A ferromagnet with one antiferromagnetic bond on a cube

For spins ½, Dᵢⱼ = 1/4 − Sᵢ·Sⱼ projects a pair on its singlet. Up to which K is the polarized state, of energy 0, a ground state?
  (a) H = D₁₂ + D₁₅ + D₂₃ + D₂₆ + D₃₄ + D₃₇ + D₄₈ + D₅₆ + D₅₈ + D₆₇ + D₇₈ − K·D₁₄
  (b) H = 3D₁₂ + D₁₄ + D₁₅ + D₂₃ + D₂₆ + D₃₇ + 3D₄₈ + D₅₆ + D₅₈ + 3D₆₇ + D₇₈ − K·D₃₄
  (c) H = 2D₁₂ + D₁₄ + 4D₁₅ + D₂₃ + D₂₆ + D₃₄ + D₃₇ + 2D₄₈ + 4D₅₆ + 2D₆₇ + D₇₈ − K·D₅₈

Bounds are rounded outwards (lower ones down, upper ones up).

(a) By the octopus inequality of Caputo, Liggett and Richthammer, a star of positive couplings obeys Σᵢ JᵢDₖᵢ ≥ Σ JᵢJⱼDᵢⱼ/ΣJ, summed over the pairs of its ends, just as a star of conductances equals a mesh. Remove sites 2, 5, 7, 6, 3 and 8 in turn:
  D₁₂ + D₂₃ + D₂₆ ≥ (1/3)D₁₃ + (1/3)D₁₆ + (1/3)D₃₆
  D₁₅ + D₅₆ + D₅₈ ≥ (1/3)D₁₆ + (1/3)D₁₈ + (1/3)D₆₈, making (2/3)D₁₆
  D₃₇ + D₆₇ + D₇₈ ≥ (1/3)D₃₆ + (1/3)D₃₈ + (1/3)D₆₈, making (2/3)D₃₆ and (2/3)D₆₈
  (2/3)D₁₆ + (2/3)D₃₆ + (2/3)D₆₈ ≥ (2/9)D₁₃ + (2/9)D₁₈ + (2/9)D₃₈, making (5/9)D₁₃, (5/9)D₁₈ and (5/9)D₃₈
  (5/9)D₁₃ + D₃₄ + (5/9)D₃₈ ≥ (5/19)D₁₄ + (25/171)D₁₈ + (5/19)D₄₈, making (40/57)D₁₈ and (24/19)D₄₈
  (40/57)D₁₈ + (24/19)D₄₈ ≥ (60/133)D₁₄, making (5/7)D₁₄
So H ≥ (5/7 − K)D₁₄, whatever the number of flipped spins.

One flipped spin with amplitudes cᵢ has 2⟨ψ|Dᵢⱼ|ψ⟩ = (cᵢ − cⱼ)². Take the network's voltages, in reverse order: c₁ = 14, c₄ = 0,
  c₈ = (9c₄ + 5c₁)/14 = 5
  c₃ = (9c₄ + 5c₁ + 5c₈)/19 = 5
  c₆ = (c₁ + c₃ + c₈)/3 = 8
  c₇ = (c₃ + c₆ + c₈)/3 = 6
  c₅ = (c₁ + c₆ + c₈)/3 = 9
  c₂ = (c₁ + c₃ + c₆)/3 = 9
Then 2⟨ψ|H|ψ⟩ = 5² + 5² + 4² + 1² + 5² + 1² + 5² + 1² + 4² + 2² + 1² − 14²K = 140 − 196K. The threshold is exactly K = 5/7 ≈ 0.7143.

Subtracting the mean of c leaves this unchanged, and makes the squared norm 508 − 56²/8 = 116. At K = 1, then, the ground-state energy is at least 5/7 − 1 = −2/7 ≥ −0.2858 and at most (140 − 196)/(2·116) = −7/29 ≤ −0.2413. Numerically (uncertified) it is −0.247.

(b) Remove sites 1, 6, 8, 5, 2 and 7 in turn:
  3D₁₂ + D₁₄ + D₁₅ ≥ (3/5)D₂₄ + (3/5)D₂₅ + (1/5)D₄₅
  D₂₆ + D₅₆ + 3D₆₇ ≥ (1/5)D₂₅ + (3/5)D₂₇ + (3/5)D₅₇, making (4/5)D₂₅
  3D₄₈ + D₅₈ + D₇₈ ≥ (3/5)D₄₅ + (3/5)D₄₇ + (1/5)D₅₇, making (4/5)D₄₅ and (4/5)D₅₇
  (4/5)D₂₅ + (4/5)D₄₅ + (4/5)D₅₇ ≥ (4/15)D₂₄ + (4/15)D₂₇ + (4/15)D₄₇, making (13/15)D₂₄, (13/15)D₂₇ and (13/15)D₄₇
  D₂₃ + (13/15)D₂₄ + (13/15)D₂₇ ≥ (13/41)D₃₄ + (13/41)D₃₇ + (169/615)D₄₇, making (54/41)D₃₇ and (234/205)D₄₇
  (54/41)D₃₇ + (234/205)D₄₇ ≥ (351/574)D₃₄, making (13/14)D₃₄
So H ≥ (13/14 − K)D₃₄.

The voltages are c₃ = 28, c₄ = 0,
  c₇ = (15c₃ + 13c₄)/28 = 15
  c₂ = (15c₃ + 13c₄ + 13c₇)/41 = 15
  c₅ = (c₂ + c₄ + c₇)/3 = 10
  c₈ = (3c₄ + c₅ + c₇)/5 = 5
  c₆ = (c₂ + c₅ + 3c₇)/5 = 14
  c₁ = (3c₂ + c₄ + c₅)/5 = 11
Then 2⟨ψ|H|ψ⟩ = 3·4² + 11² + 1² + 13² + 1² + 13² + 3·5² + 4² + 5² + 3·1² + 10² − 28²K = 728 − 784K. The threshold is exactly K = 13/14 ≈ 0.9286.

The squared norm becomes 1676 − 98²/8 = 951/2. At K = 1, then, the ground-state energy is at least 13/14 − 1 = −1/14 ≥ −0.0715 and at most (728 − 784)/(2·(951/2)) = −56/951 ≤ −0.0588. Numerically it is −0.059.

(c) Remove sites 1, 3, 6, 2, 4 and 7 in turn:
  2D₁₂ + D₁₄ + 4D₁₅ ≥ (2/7)D₂₄ + (8/7)D₂₅ + (4/7)D₄₅
  D₂₃ + D₃₄ + D₃₇ ≥ (1/3)D₂₄ + (1/3)D₂₇ + (1/3)D₄₇, making (13/21)D₂₄
  D₂₆ + 4D₅₆ + 2D₆₇ ≥ (4/7)D₂₅ + (2/7)D₂₇ + (8/7)D₅₇, making (12/7)D₂₅ and (13/21)D₂₇
  (13/21)D₂₄ + (12/7)D₂₅ + (13/21)D₂₇ ≥ (78/217)D₄₅ + (169/1302)D₄₇ + (78/217)D₅₇, making (202/217)D₄₅, (201/434)D₄₇ and (326/217)D₅₇
  (202/217)D₄₅ + (201/434)D₄₇ + 2D₄₈ ≥ (13534/106547)D₅₇ + (808/1473)D₅₈ + (134/491)D₇₈, making (800/491)D₅₇ and (625/491)D₇₈
  (800/491)D₅₇ + (625/491)D₇₈ ≥ (20000/27987)D₅₈, making (24/19)D₅₈
So H ≥ (24/19 − K)D₅₈.

The voltages are c₅ = 57, c₈ = 0,
  c₇ = (25c₈ + 32c₅)/57 = 32
  c₄ = (868c₈ + 404c₅ + 201c₇)/1473 = 20
  c₂ = (13c₄ + 36c₅ + 13c₇)/62 = 44
  c₆ = (c₂ + 4c₅ + 2c₇)/7 = 48
  c₃ = (c₂ + c₄ + c₇)/3 = 32
  c₁ = (2c₂ + c₄ + 4c₅)/7 = 48
Then 2⟨ψ|H|ψ⟩ = 2·4² + 28² + 4·9² + 12² + 4² + 12² + 2·20² + 4·9² + 2·16² + 32² − 57²K = 4104 − 3249K. The threshold is exactly K = 24/19 ≈ 1.2632.

The squared norm becomes 12241 − 281²/8 = 18967/8. At K = 2, then, the ground-state energy is at least 24/19 − 2 = −14/19 ≥ −0.7369 and at most (4104 − 6498)/(2·(18967/8)) ≤ −0.5048. Numerically it is −0.534.